The one-dimensional soft-Coulomb model of H₅⁺

Four electrons on a continuous line repel by w(r) = 1/√(r² + 2.25), in atomic units. Fixed nuclei of charges 1, 1, 1, 1 and 1 at x = −4.75, −2.75, −1.25, 2.75 and 4.75 attract each with v(x) = −1/√((x + 4.75)² + 2.25) − 1/√((x + 2.75)² + 2.25) − 1/√((x + 1.25)² + 2.25) − 1/√((x − 2.75)² + 2.25) − 1/√((x − 4.75)² + 2.25). E is the lowest singlet, and E′ the lowest triplet. Nuclear repulsion is not included.

Bounds, including those on v, orbital energies and Onsager's cost, are rounded outwards (lower ones down, upper ones up). Gaps and the percentage recovered come from the printed numbers.

Cutting the line at ±16 with Neumann conditions can only lower E, and v ≥ −0.332 outside. With one, two, three or four electrons out there, their repulsion dropped and the rest bounded as below, the energy is at least −3.992 − 0.332 = −4.324, −2.977 − 2 × 0.332 = −3.641, −1.693 − 3 × 0.332 = −2.689 or −4 × 0.332 = −1.328. So a lower bound for |x| < 16 holds on the whole line, up to −4.324.

At the nuclei, v(−4.75) = −2/3 − 1/√6.25 − 1/√14.5 − 1/√58.5 − 1/√92.5 = −1.564, v(−2.75) = −1/√6.25 − 2/3 − 1/√4.5 − 1/√32.5 − 1/√58.5 = −1.844, v(−1.25) = −1/√14.5 − 1/√4.5 − 2/3 − 1/√18.25 − 1/√38.25 = −1.796, v(2.75) = −1/√58.5 − 1/√32.5 − 1/√18.25 − 2/3 − 1/√6.25 = −1.607 and v(4.75) = −1/√92.5 − 1/√58.5 − 1/√38.25 − 1/√6.25 − 2/3 = −1.463. Inside the cuts, orbitals 1 to 6 have energies of at least −1.693, −1.473, −1.348, −1.142, −0.957, −0.770. Dropping w gives E ≥ −2 × 1.693 − 2 × 1.473 = −6.332.

Onsager: w is positive definite, so the four electrons with countercharges 0.7, 0.7, 0.8, 0.9 and 0.7 at −4.75, −2.75, −1.25, 2.75 and 4.75 have energy ≥ 0, self-terms included. In place of their repulsion, v becomes −0.3/√((x + 4.75)² + 2.25) − 0.3/√((x + 2.75)² + 2.25) − 0.2/√((x + 1.25)² + 2.25) − 0.1/√((x − 2.75)² + 2.25) − 0.3/√((x − 4.75)² + 2.25), at a cost of ½(4 + 0.7² + 0.7² + 0.8² + 0.9² + 0.7²)w(0) + 0.56w(1.5) + 1.12w(2) + 0.56w(3.5) + 0.72w(4) + 0.63w(5.5) + 0.56w(6) + 1.12w(7.5) + 0.49w(9.5) ≤ 3.733. The new levels inside the cuts give E ≥ −2 × 0.387 − 2 × 0.282 − 3.733 = −5.071, recovering 74% of w's effect (about 1.71).

A preliminary trial state gives E ≤ −4.62. Bazley's inequality w ≥ P[P(w + c)⁻¹P]⁻¹P − c holds for any projection P and shift c > 0. If P keeps the orbital products with energy under the cutoff −4.62 + 6c, all others stay at or above −4.62, and a finite matrix gives the bound. Projected singly, the pairs in the orbitals (1,1,2,2), even or odd under exchange, would trade means for harmonic means:
pair | number | ⟨w⟩ | 1/⟨1/(w + 0.1)⟩ − 0.1
(1,1) even | 1 | 0.491 | 0.452
(1,2) odd | 3 | 0.269 − 0.033 ≈ 0.236 | 0.212
(1,2) even | 1 | 0.269 + 0.033 ≈ 0.302 | 0.249
(2,2) even | 1 | 0.398 | 0.322
First order is about −6.332 + 0.491 + 3 × 0.236 + 0.302 + 0.398 ≈ −4.433. The cutoff −4.02 keeps 474 singlets and gives −4.628. The best trial state's main configurations in the first eight orbitals have these uncertified weights.
orbitals | energy | in that matrix's lowest state | in the best trial state
(1,1,2,2) | −2 × 1.693 − 2 × 1.473 = −6.332 | 0.6091 | 0.6080
(1,1,2,3) | −2 × 1.693 − 1.473 − 1.348 = −6.207 | 0.1091 | 0.1087
(1,1,2,4) | −2 × 1.693 − 1.473 − 1.142 = −6.001 | 0.1000 | 0.0999
(1,2,2,3) | −1.693 − 2 × 1.473 − 1.348 = −5.987 | 0.0922 | 0.0920
(1,1,2,6) | −2 × 1.693 − 1.473 − 0.770 = −5.629 | 0.0132 | 0.0134
(1,1,2,5) | −2 × 1.693 − 1.473 − 0.957 = −5.816 | 0.0114 | 0.0113
(1,2,2,5) | −1.693 − 2 × 1.473 − 0.957 = −5.596 | 0.0106 | 0.0107
all others | – | 0.0544 | 0.0560

Rayleigh–Ritz with walls at ±16 gives upper bounds, and gaps are relative to w's effect, 1.71.
c | cutoff | Neumann states | lower | upper | gap | time
0.1 | −4.02 | 474 | −4.6279 | −4.6265 | 0.082% | 0.19 s
0.2 | −3.42 | 1151 | −4.62723 | −4.62673 | 0.029% | 0.73 s
So −4.62723 ≤ E ≤ −4.62673. The trial state has ⟨Σw⟩ ≈ 1.56 and largest natural occupations 1.955, 1.927, 0.075, 0.035, with 0.63, 0.89, 0.65, 1.02 and 0.81 electrons nearest to x = −4.75, −2.75, −1.25, 2.75 and 4.75.

The same method encloses the other state.
state | bound without w (inside the cuts) | main orbitals and weight | lower | upper | minus E
lowest triplet | −6.207 | (1,1,2,3), 64% | −4.52309 | −4.52219 | [0.10364, 0.10504]

Moving the five nuclei gives:
spacings | nuclear repulsion | that plus E | E′ − E
1, 0.5, 3, 1 | 3.6051 | [−1.90851, −1.90765] | [0.20459, 0.20706]
1.5, 1, 3.5, 1.5 | 2.9596 | [−2.0825, −2.0814] | [0.1479, 0.1510]
2, 1.5, 4, 2 | 2.470665 | [−2.15657, −2.15606] | [0.10364, 0.10504]
2.5, 2, 4.5, 2.5 | 2.1026 | [−2.17062, −2.16973] | [0.06988, 0.07277]
3.5, 3, 5.5, 3.5 | 1.6037 | [−2.12077, −2.12007] | [0.03171, 0.03411]
So along this path the total has a local minimum between (2, 1.5, 4, 2) and (3.5, 3, 5.5, 3.5).